Choosing moments to bound the energy of a seven-site cluster with 12 bonds in the attractive Hubbard model

The seven sites have one orbital each, and the 12 bonds are 1–2–…–7, 1–4, 1–7, 2–5, 3–5, 3–7 and 4–7. The Hamiltonian is H = −t Σ hᵢⱼ + U Σ nᵢ↑nᵢ↓, where hᵢⱼ = Σσ (c†ᵢσ cⱼσ + h.c.) hops along a bond. Here t = 1 and U = −6, so energies are in units of t.

E₀ is the lowest energy of this finite lattice model with eight electrons. Which of 10 families of constraints raise a lower bound on it most?

Bounds are rounded outwards (lower ones down, upper ones up). Unless stated otherwise, gaps and percentages come from the printed numbers.

The one-electron levels are −3.569, −0.802, −0.636, 0, 0.555, 2.204 and 2.247, so eight free electrons close a shell below a gap of 0.555, at a total of −10.01. With the interaction, the best determinant found gives E₀ ≤ −26.8580, and a Lanczos vector of spin 0 over 1225 determinants gives E₀ ≤ −28.0310. Their difference, 1.1730, serves as the correlation energy.

A ground state makes the matrix ⟨A†B⟩ positive semidefinite for A, B in any list of operators, and has ⟨A†(Σnᵢ − 8)⟩ = 0, so the least ⟨H⟩ under these conditions is a lower bound. The first list has 1, cᵢσ, nᵢ, nᵢ↑nᵢ↓, cᵢ↑cᵢ↓, the spins Sᵢ and their adjoints. Averaging over spin rotations and the symmetry (1↔2, 3↔4, 5↔7) leaves 89 unknown moments, and the bound is −34.0127, which up to rounding is the free value plus U for four pairs. No state has the optimal moments found. They make site 5 empty, single and double with probabilities p₀ = 0.511, p₁ = 0.000 and p₂ = 0.489, for which Cauchy–Schwarz limits √(⟨h₂₅⟩² + ⟨h₃₅⟩² + ⟨h₄₅⟩² + ⟨h₅₆⟩²) to √(8p₁)(√p₀ + √p₂) = 0.00, yet they have √(1.018² + 1.143² + 0.176² + 1.026²) = 1.85.

At site 1 the equations of motion are
  [c₁↑, H] = −c₂↑ − c₄↑ − c₇↑ − 6n₁↓c₁↑,
  [n₁↓c₁↑, H] = −6n₁↓c₁↑ − (n₁↓c₂↑ − S⁻₁c₂↓ + c†₂↓c₁↑c₁↓) − (n₁↓c₄↑ − S⁻₁c₄↓ + c†₄↓c₁↑c₁↓) − (n₁↓c₇↑ − S⁻₁c₇↓ + c†₇↓c₁↑c₁↓).
They suggest some of these 10 candidates, each taken together with adjoints, spin-rotated images and i ↔ j:
- Hubbard operators: nᵢ↓cᵢ↑ on the 7 sites
- hops: Σσ c†ᵢσ cⱼσ on the 12 bonds
- spin-flip hops: c†ᵢ↑cⱼ↓ on the 12 bonds
- charge-dressed electrons: nᵢcⱼ↑ on the 12 bonds
- pair-dressed holes: c†ⱼ↓cᵢ↑cᵢ↓ on the 12 bonds
- exchange operators: Sᵢ·Sⱼ on the 12 bonds
- spin-dressed Hubbard operators: Sᶻᵢ(nⱼ↓ − ½)cⱼ↑ + S⁻ᵢ(nⱼ↑ − ½)cⱼ↓ on the 12 bonds
- distant pair dressings: c†ₖ↓cᵢ↑cᵢ↓ on the 9 pairs i, k two bonds apart
- two-site density matrices: ρ ⪰ 0 on the 12 bonds
- three-site density matrices: ρ ⪰ 0 on the 23 connected triples

Each round tries every candidate left. The table gives the share of the remaining gap that it closes, and the best is kept. A row ends when its family is kept. We stop after six rounds. Figures for sets whose bounds aren't printed use unrounded values.

candidate | round 1 | round 2 | round 3 | round 4 | round 5 | round 6
Hubbard operators | 84%
hops | 44% | 0% | 6% | 1% | 0.4% | 4%
spin-flip hops | 51% | 0% | 7% | 4% | 0.1% | 0.1%
charge-dressed electrons | 0% | 39% | 25% | 43%
pair-dressed holes | 0% | 19% | 34%
exchange operators | 0% | 0% | 1% | 0.2% | 0% | 0%
spin-dressed Hubbard operators | 20% | 10% | 10% | 7% | 4% | 5%
distant pair dressings | 0% | 9% | 7% | 11% | 24%
two-site density matrices | 39% | 0% | 0% | 0% | 0% | 0%
three-site density matrices | 75% | 42%

round | added | moments | largest block | seconds for the kept set | E₀ ≥ | gap/correlation energy
1 | Hubbard operators | 122 | 8 | 0.05 | −28.9820 | 81%
2 | three-site density matrices | 912 | 8 | 1.1 | −28.5809 | 47%
3 | pair-dressed holes | 1006 | 20 | 1.2 | −28.3965 | 31%
4 | charge-dressed electrons | 1215 | 32 | 1.7 | −28.2396 | 18%
5 | distant pair dressings | 1503 | 41 | 3.6 | −28.1899 | 14%
6 | spin-dressed Hubbard operators | 1993 | 53 | 5.5 | −28.1822 | 13%

The charge-dressed electrons work together with the Hubbard operators: they raise the bound by under 0.001 in round 1, but by 0.372 in round 2. Once the Hubbard operators are in, the gain from three-site density matrices falls from 4.461 to 0.4011. Leaving one family out of the final set multiplies its gap by 6.0 (Hubbard operators), 1.09 (three-site density matrices), 1.82 (pair-dressed holes), 1.97 (charge-dressed electrons), 1.33 (distant pair dressings) and 1.05 (spin-dressed Hubbard operators).

Here are some uncertified moments of the optima found, beside the symmetry-averaged trial state's. Spin correlations are left out where the energy needn't fix them yet.

moment | round 1 | round 2 | round 6 | trial state
⟨n₁⟩ | 1.250 | 1.313 | 1.329 | 1.369
⟨n₃⟩ | 0.990 | 0.952 | 0.930 | 0.921
⟨n₅⟩ | 1.009 | 0.958 | 0.929 | 0.873
⟨n₆⟩ | 1.503 | 1.554 | 1.623 | 1.674
⟨n₁↑n₁↓⟩ | 0.565 | 0.594 | 0.599 | 0.620
⟨n₃↑n₃↓⟩ | 0.427 | 0.403 | 0.386 | 0.379
⟨n₅↑n₅↓⟩ | 0.427 | 0.399 | 0.381 | 0.353
⟨n₆↑n₆↓⟩ | 0.706 | 0.723 | 0.763 | 0.791
⟨h₁₂⟩ | 0.683 | 0.665 | 0.657 | 0.615
⟨h₁₄⟩ | 0.598 | 0.498 | 0.495 | 0.470
⟨h₁₇⟩ | 0.685 | 0.721 | 0.660 | 0.658
⟨h₃₄⟩ | 0.641 | 0.692 | 0.698 | 0.730
⟨h₃₅⟩ | 0.658 | 0.661 | 0.667 | 0.679
⟨S₁·S₂⟩ | – | −0.031 | −0.032 | −0.028
⟨S₁·S₄⟩ | – | −0.024 | −0.021 | −0.021
⟨S₁·S₇⟩ | – | −0.040 | −0.032 | −0.032
⟨S₃·S₄⟩ | – | −0.034 | −0.034 | −0.036

The mean occupations per one-electron orbital, each rounded on its own, are:

level | round 1 | round 2 | round 6 | trial state
−3.569 | 1.946 | 1.899 | 1.856 | 1.846
−0.802 | 1.626 | 1.625 | 1.588 | 1.561
−0.636 | 1.695 | 1.759 | 1.766 | 1.773
0.000 | 1.377 | 1.413 | 1.455 | 1.485
0.555 | 0.844 | 0.718 | 0.696 | 0.639
2.204 | 0.263 | 0.272 | 0.313 | 0.334
2.247 | 0.250 | 0.314 | 0.326 | 0.362

With the multipliers checked in interval arithmetic, the families kept give −28.1822 ≤ E₀ ≤ −28.0310. For other values of U, here is the bracket with the first list and Hubbard operators, and the share of it that one more family closes.

U | −8 | −2 | 1 | 2 | 4 | 8 | 16
E₀ ≤ | −35.207 | −15.236 | −7.746 | −5.708 | −2.232 | 3.214 | 12.063
E₀ ≥ | −36.197 | −15.599 | −7.922 | −6.241 | −3.358 | 1.583 | 10.293
hops | 0% | 0% | 0% | 0% | 0% | 0% | 0%
spin-flip hops | 0% | 0% | 0% | 0% | 0% | 0% | 0%
charge-dressed electrons | 44% | 35% | 30% | 20% | 13% | 12% | 18%
pair-dressed holes | 20% | 19% | 14% | 7% | 4% | 3% | 2%
exchange operators | 0% | 0% | 0% | 0% | 0% | 0% | 0%
spin-dressed Hubbard operators | 9% | 15% | 17% | 10% | 9% | 15% | 28%
distant pair dressings | 7% | 18% | 17% | 11% | 6% | 3% | 1%
two-site density matrices | 0.2% | 1% | 1% | 4% | 8% | 13% | 30%
three-site density matrices | 44% | 32% | 38% | 47% | 44% | 43% | 51%